Building the Kantorovich potential of four electrons on 9 sites of a triangular lattice

A finite lattice model has four electrons, at most one per site. Along two unit vectors at 60°, the sites are A (2,0), B (3,0), C (2,1), D (3,1), E (0,2), F (1,2), G (2,2), H (3,2), J (0,3):

    A B
     C D
  E F G H
   J

The screened pair energy 100 exp(−r/5)/r is rounded to w = 82, 41, 34, 22, 18 at squared distances r² = 1, 3, 4, 7, 9. The mean occupations are ρ = A 0.6, B 0.6, C 0.5, D 0.2, E 0.7, F 0.3, G 0.2, H 0.7, J 0.2. A plan is a mixture of configurations (lists of occupied sites) with these means, and V is the least mean repulsion of any plan. No quantum state with these occupations has less.

The pair energies are
   B  C  D  E  F  G  H  J
A 82 82 41 34 41 34 22 22
B    82 82 22 34 41 34 18
C       82 41 82 82 41 34
D          22 41 82 82 22
E             82 34 18 82
F                82 34 82
G                   82 41
H                      22

Given any potential u on the sites, call a configuration's repulsion minus its sum of u its net energy. If c is the lowest of the 126 net energies, averaging gives V ≥ c + Σ u_i ρ_i. Start from the Hartree potential Σ_{j≠i} w_ij ρ_j, rounded: u = A 161, B 168, C 220, D 221, E 119, F 208, G 216, H 114, J 151. The lowest is ADGJ, with c = 242 − 161 − 221 − 216 − 151 = −507, so V ≥ −507 + 650.5 = 143.5.

If every lowest configuration has at most k electrons in a set S, but ρ(S) > k, raising u on S by δ gains δ(ρ(S) − k), until a fuller configuration ties. Each step scans many sets for an S with a large gain. It lists the configurations that are lowest, then one that ties with them soonest and its present net energy.
1. S = ABCEH has ρ = 3.1 but gets 1 from ADGJ. ACDJ has 2 there, at 283 − 161 − 220 − 221 − 151 = −470, so δ = 37. Now u = (198, 205, 257, 221, 156, 208, 216, 151, 151), c = −544, V ≥ 221.2.
2. S = ABEFH has ρ = 2.9 but gets at most 2 from ACDJ, ADEG, ADGJ. BCEH has 3 there, at 238 − 205 − 257 − 156 − 151 = −531, so δ = 13. Now u = (211, 218, 257, 221, 169, 221, 216, 164, 151), c = −570, V ≥ 232.9.
3. S = EFGHJ has ρ = 2.1 but gets 2 from ADEG, BCEH. BEFH has 3 there, at 224 − 218 − 169 − 221 − 164 = −548, so δ = 22. Now u = (211, 218, 257, 221, 191, 243, 238, 186, 173), c = −614, V ≥ 235.1.
4. S = ACEFJ has ρ = 2.3 but gets 2 from ADEG, BCEH, BEFH. ACEH has 3 there, at 238 − 211 − 257 − 191 − 186 = −607, so δ = 7. Now u = (218, 218, 264, 221, 198, 250, 238, 186, 180), c = −628, V ≥ 237.2.
5. S = ABJ has ρ = 1.4 but gets 1 from ACEH, ADEG, BCEH, BEFH. ABEG has 2 there, at 247 − 218 − 218 − 198 − 238 = −625, so δ = 3. Now u = (221, 221, 264, 221, 198, 250, 238, 186, 183), c = −631, V ≥ 238.4.
6. S = ABCDEFJ has ρ = 3.1 but gets 3 from ABEG, ABFH, ACEH, ACHJ, ADEG, BCEH, BEFH. ADEF has 4 there, at 261 − 221 − 221 − 198 − 250 = −629, so δ = 2. Now u = (223, 223, 266, 223, 200, 252, 238, 186, 185), c = −637, V ≥ 238.6.

The lowest configurations can now be mixed into ρ, and such a plan attains the bound:
probability | configuration | repulsion | sum of u
0.3 | BCEH | 82 + 22 + 34 + 41 + 41 + 18 = 238 | 875
0.2 | ACHJ | 82 + 22 + 22 + 41 + 34 + 22 = 223 | 860
0.1 | ABEG | 82 + 34 + 34 + 22 + 41 + 34 = 247 | 884
0.1 | ABFH | 82 + 41 + 22 + 34 + 34 + 34 = 247 | 884
0.1 | ADEF | 41 + 34 + 41 + 22 + 41 + 82 = 261 | 898
0.1 | ADEG | 41 + 34 + 34 + 22 + 82 + 34 = 247 | 884
0.1 | BEFH | 22 + 34 + 34 + 82 + 18 + 34 = 224 | 861
Hence V = 0.3·238 + 0.2·223 + 0.1·247 + 0.1·247 + 0.1·261 + 0.1·247 + 0.1·224 = 238.6, which is 86.66 below the mean field, Σ_{i<j} w_ij ρ_i ρ_j = 325.26. Relative to that 86.66, the gap was 110% initially, 20% after step 1, 4.0% after step 3 and 0.23% after step 5.

A state with this density exceeds V by its mean net energy above c. The next configurations are ADFJ (3 above), ABGJ (6 above), AEFH (7 above), BCHJ (8 above), ADGJ (10 above) and ACFH (12 above), which ties with one other. So any state with this density, quantum or classical, whose repulsion is at most 238.9 has at least 90% of its probability on the eight lowest ones.